An electron and a repulsive charge in a 60° sector: local-energy bounds

In effective atomic units, H = −½∇² + 1/r acts in the 2D continuum region r < 5, 0 < φ < π/3, with ψ = 0 at r = 5 and ψ = 0 on the flat part of the boundary. Bound E, the second level with the angular factor sin 3φ, from both sides. Levels are counted within that sector.

Bounds, including intermediate ones, are rounded outwards (lower ones down, upper ones up). Gaps and shortfalls come from the printed numbers.

Since 1/r ≥ 0.2, and the second level without it is at least 1.905, E ≥ 2.105.

The angular factor is an eigenfunction of the angular Laplacian with eigenvalue −9. Put r = 5x and write the radial function as r³ f(x). On 0 < x < 1,
  Hf = [−x f″ − 7f′ + 10f]/(50x).
The boundary condition is f(1) = 0. Any such f with one simple node and a bounded local energy e = Hf/f is the second eigenfunction of H − e, with eigenvalue 0, so E lies between the extremes of e. The node is put at x = 2/3. For e to stay finite, f needs f′(0) = (10/7)f(0) (the cusp), f″(1) = −7f′(1) and f″(2/3) = −(21/2)f′(2/3).

The simplest choice is f = 868 + 1240x − 14405x² + 26210x³ − 18623x⁴ + 4710x⁵ = (1 − x)(2 − 3x)(434 + 1705x − 3591x² + 1570x³). Then e = (12144 − 12226x + 1570x²)/(2170 + 8525x − 17955x² + 7850x³), which is least near x = 0.64 and greatest at x = 0, so 2.13 ≤ E ≤ 5.60.

Degree 10 allows:
  f = (1 − x)(2 − 3x)(14 + 55x + 31x² − 102x³ − 234x⁴ + 177x⁵ + 389x⁶ − 459x⁷ + 135x⁸) = 28 + 40x − 171x² − 194x³ + 135x⁴ + 1218x⁵ − 809x⁶ − 2332x⁷ + 3732x⁸ − 2052x⁹ + 405x¹⁰,
  f′ = 40 − 342x − 582x² + 540x³ + 6090x⁴ − 4854x⁵ − 16324x⁶ + 29856x⁷ − 18468x⁸ + 4050x⁹,
  f″ = −342 − 1164x + 1620x² + 24360x³ − 24270x⁴ − 97944x⁵ + 208992x⁶ − 147744x⁷ + 36450x⁸,
  50x·Hf = 3136x + 3528x² − 7340x³ − 65640x⁴ + 70428x⁵ + 204122x⁶ − 441304x⁷ + 314340x⁸ − 85320x⁹ + 4050x¹⁰,
  e = (784 + 2842x + 4094x² − 10438x³ − 14629x⁴ + 30115x⁵ − 13095x⁶ + 675x⁷)/(350 + 1375x + 775x² − 2550x³ − 5850x⁴ + 4425x⁵ + 9725x⁶ − 11475x⁷ + 3375x⁸).
Expand both polynomials in x^j(1 − x)^(8 − j):
j | numerator | denominator | ratio
0 | 784 | 350 | 2.240
1 | 9114 | 4175 | 2.183
2 | 45940 | 20200 | 2.274
3 | 117712 | 50575 | 2.327
4 | 148941 | 65650 | 2.269
5 | 92473 | 38750 | 2.386
6 | 28140 | 12700 | 2.216
7 | 4854 | 2175 | 2.232
8 | 348 | 150 | 2.320
The denominators are positive, so f has no other zero and e is a weighted mean of the ratios. Rows 1 and 5, rounded outwards, prove 2.182 ≤ E ≤ 2.387. Subdivision sharpens that to 2.224 ≤ E ≤ 2.320, with e least near x = 0.06.

The next level in the sector is Δ ≈ 1.54 higher. Polynomials that share a numerical solution's node, near x = 0.6681, are fitted to flatten e about its energy. Checked exactly, they give:
degree | lower | upper | gap/Δ | seconds
7 | 2.10 | 2.52 | 0.27 | 0.009
9 | 2.276 | 2.303 | 0.018 | 0.02
11 | 2.2876 | 2.2889 | 8.4e-4 | 0.02
13 | 2.288163 | 2.288204 | 2.7e-5 | 0.04
16 | 2.28818202 | 2.28818213 | 7.1e-8 | 0.06

At E ≈ 2.288 the eigenfunction's series begins 1 + 1.43x − 6.26x² − 8.37x³ + 15.8x⁴ + 20.3x⁵, and f/28 begins 1 + 1.43x − 6.11x² − 6.93x³ + 4.82x⁴ + 43.5x⁵. The printed f of degree 10 has ⟨r⟩ ≈ 2.988, against 2.983 for the eigenfunction (both uncertified). Its bounds are 0.062 Δ apart, while its mean energy is only 2.5e-5 Δ below E (from unrounded values). With the node held at 2/3, the fit of degree 16 gives only 2.268 ≤ E ≤ 2.300, a gap of 0.021 Δ. The comparison bound falls short of the best upper bound by 0.12 Δ (potential's minimum).

Local-energy bounds on the same level as the outer wall moves:
outer wall's r | lower | upper
3.5 | 4.4375 | 4.4376
4.5 | 2.7782 | 2.7783
5 | 2.2881 | 2.2882
6.5 | 1.4207 | 1.4208